An electron around a charged core in a spherical shell with a Robin wall: local-energy bounds

In effective atomic units, H = −½∇² − 2/r acts in the 3D continuum region 1 < r < 2, with ψ = 0 at r = 1 and ∂ψ/∂r = −2ψ at r = 2. Bound E, the lowest level with ℓ = 1, from both sides. Levels are counted within that sector.

Bounds, including intermediate ones, are rounded outwards (lower ones down, upper ones up). Gaps and shortfalls come from the printed numbers.

Since −2/r ≥ −2, and the lowest level without it is at least 2.752, E ≥ 0.7520.

Put r = 1 + x and write the radial function as f(x)/r. On 0 < x < 1,
  Hf = [−(1 + 2x + x²)f″ − (2 + 4x)f]/(2 + 4x + 2x²).
The boundary conditions are f(0) = 0 and f′(1) = −(3/2)f(1). If f > 0 inside, E lies between the extremes of the local energy e = Hf/f (Barta). For e to stay finite, f needs f″(0) = 0.

For f = a₀ + a₁x + a₂x² + a₃x³ that means a₀ = 0, a₂ = 0 and 3a₀ + 5a₁ + 7a₂ + 9a₃ = 0, so f = 9x − 5x³ = x(9 − 5x²). Then e = (6 + 12x + 20x² + 10x³)/(9 + 18x + 4x² − 10x³ − 5x⁴), which is least at x = 0 and greatest at x = 1, so 2/3 ≤ E ≤ 3.

Degree 4 allows:
  f = x(5 − 4x² + x³) = 5x − 4x³ + x⁴,
  f′ = 5 − 12x² + 4x³,
  f″ = −24x + 12x²,
  (2 + 4x + 2x²)·Hf = 14x + 16x² + 8x³ + 2x⁴ − 4x⁵,
  e = (7 + 8x + 4x² + x³ − 2x⁴)/(5 + 10x + x² − 7x³ − 2x⁴ + x⁵).
Expand both polynomials in x^j(1 − x)^(5 − j):
j | numerator | denominator | ratio
0 | 7 | 5 | 1.40
1 | 43 | 35 | 1.23
2 | 106 | 91 | 1.16
3 | 131 | 106 | 1.24
4 | 79 | 52 | 1.52
5 | 18 | 8 | 2.25
The denominators are positive, so f has no other zero and e is a weighted mean of the ratios. Rows 2 and 5 prove 1.16 ≤ E ≤ 2.25.

Degree 7 does better:
  f = x(243 − 204x² + x³ + 72x⁴ − 24x⁵ + 2x⁶) = 243x − 204x³ + x⁴ + 72x⁵ − 24x⁶ + 2x⁷,
  f′ = 243 − 612x² + 4x³ + 360x⁴ − 144x⁵ + 14x⁶,
  f″ = −1224x + 12x² + 1440x³ − 720x⁴ + 84x⁵,
  (2 + 4x + 2x²)·Hf = 738x + 1464x² + 168x³ − 1358x⁴ − 232x⁵ + 312x⁶ + 8x⁷ − 8x⁸,
  e = (369 + 732x + 84x² − 679x³ − 116x⁴ + 156x⁵ + 4x⁶ − 4x⁷)/(243 + 486x + 39x² − 407x³ − 130x⁴ + 121x⁵ + 26x⁶ − 20x⁷ + 2x⁸).
Expand both polynomials in x^j(1 − x)^(8 − j):
j | numerator | denominator | ratio
0 | 369 | 243 | 1.51852
1 | 3684 | 2430 | 1.51605
2 | 15540 | 10245 | 1.51684
3 | 35861 | 23641 | 1.51690
4 | 49199 | 32440 | 1.51662
5 | 40866 | 26929 | 1.51755
6 | 19950 | 13134 | 1.51896
7 | 5193 | 3420 | 1.51842
8 | 546 | 360 | 1.51667
Rows 1 and 6, rounded outwards, prove 1.51604 ≤ E ≤ 1.51896. Subdivision sharpens that to 1.51666 ≤ E ≤ 1.51852, with e least at x = 1.

The next level in the sector is Δ ≈ 10.1 higher. Polynomials fitted to flatten e about a numerical solution's energy, checked exactly, give:
degree | lower | upper | gap/Δ | seconds
5 | 1.46 | 1.57 | 0.011 | 0.008
7 | 1.51740 | 1.51770 | 3.0e-5 | 0.01
9 | 1.517519 | 1.517560 | 4.1e-6 | 0.02
11 | 1.5175384 | 1.5175400 | 1.6e-7 | 0.02

At E ≈ 1.518 the eigenfunction's series begins x − 0.839x³ + 0.311x⁵, and f/243 begins x − 0.840x³ + 0.00412x⁴ + 0.296x⁵. The printed f of degree 7 has ⟨r⟩ ≈ 1.645, against 1.645 for the eigenfunction (both uncertified). Its bounds are 1.8e-4 Δ apart, while its mean energy is only 1.2e-9 Δ above E (from unrounded values). The comparison bound falls short of the best upper bound by 0.076 Δ (potential's minimum).

Local-energy bounds on the lowest level at four values of ℓ:
ℓ | lower | upper
0 | 1.126 | 1.127
1 | 1.517 | 1.518
2 | 2.293 | 2.294
3 | 3.439 | 3.440
So E lies above the lowest level of ℓ = 0, and below every level of ℓ = 2 and 3.